Levels of a power-law potential, bounded by its classical partition function

In the continuum in three dimensions, H = −∇² + V(r) (ħ = 1, mass ½), with V(r) = r^(1/4). Bound the lowest level E for ℓ = 0, 1, 2, 4, 7, 8 and 10, from integrals of the Boltzmann factor e^(−tV). Errors, in brackets, are relative to the kinetic energy.

Bounds are rounded outwards (lower ones down, upper ones up). Errors come from the printed numbers, unless stated otherwise.

Dividing out r^ℓ makes each of these levels a ground state in D = 3 + 2ℓ dimensions. There the classical partition function is Z = cJ/t^(D/2), with J = ∫r^(D−1) e^(−tV) dr and c = 2^(1−D)/Γ(D/2). Golden–Thompson gives e^(−tE) ≤ Z for every t (Symanzik's bound). One can instead bound the kinetic energy by the density's entropy (log-Sobolev), and then use Gibbs' variational principle. That raises the bound to E ≥ (D ln(e/2) − ln Z)/t, which is exact for an oscillator. For comparison, Hardy's inequality gives E ≥ min[V + 0.25(D − 2)²/r²]. From above, ψ = e^(−tV/2) has the energy ⟨V⟩ + 0.25t²⟨V′²⟩, where V′ = 0.25/r^(3/4). Integrals are enclosed in interval arithmetic, and errors are measured from the middle of a validated node count's interval.

For ℓ = 0, D = 3, c = 1/(2√π), J = 4Γ(12)/t¹² and 1.4926 < E < 1.4927, with a kinetic energy near 0.166.
- Hardy's inequality gives the minimum of V + 0.25/r², at r ≈ 1.4, so E ≥ 1.215 (167%).
- Symanzik, at t = 10: J ≈ 0.0001597 and ln Z ≈ −13.462, so E ≥ 1.346 (88%).
- Log-Sobolev, at t = 9.4: J ≈ 0.00033549, so tE is at least about 0.9206 + 12.6265, and E ≥ 1.441 (31%). Numerically, Gibbs' step causes 90% of the unrounded error.
- The trial state, at t = 6.8: ⟨V⟩ ≈ 1.7647 and ⟨V′²⟩ ≈ 0.0185763, so E ≤ 1.980 (294%).

The log-Sobolev bound in the other sectors:
ℓ | c | t | J | ln Z | lower
1 | 1/(12√π) | 14 | 5.8156×10⁻⁶ | −21.7099 | 1.660 (20%)
2 | 1/(120√π) | 17 | 1.5363×10⁻⁶ | −28.6622 | 1.812 (15%)
4 | 1/(30240√π) | 24 | 4.5073×10⁻⁸ | −45.2836 | 2.027 (9.8%)
7 | 1/(518918400√π) | 34 | 1.0555×10⁻⁹ | −71.2829 | 2.249 (6.6%)
8 | 1/(17643225600√π) | 37 | 6.5064×10⁻¹⁰ | −79.6228 | 2.309 (5.8%)
10 | 1/(28158588057600√π) | 43 | 2.8441×10⁻¹⁰ | −96.7756 | 2.414 (4.9%)

The other two lower bounds, the trial state's upper bound, and the true level with its uncertified kinetic energy:
ℓ | Hardy | Symanzik | trial state | E between | ⟨T⟩
1 | 1.551 (78%) | 1.550 (79%) | 1.990 (154%) | 1.6984 and 1.6985 | 0.189
2 | 1.737 (51%) | 1.692 (73%) | 2.055 (104%) | 1.8424 and 1.8425 | 0.205
4 | 1.979 (31%) | 1.894 (68%) | 2.192 (63%) | 2.0492 and 2.0493 | 0.228
7 | 2.217 (19%) | 2.101 (65%) | 2.365 (39%) | 2.2655 and 2.2656 | 0.252
8 | 2.280 (17%) | 2.157 (65%) | 2.415 (35%) | 2.3238 and 2.3239 | 0.258
10 | 2.390 (14%) | 2.255 (64%) | 2.504 (28%) | 2.4271 and 2.4272 | 0.270

Hardy beats Symanzik for ℓ = 1, 2, 4, 7, 8 and 10, but never beats log-Sobolev here.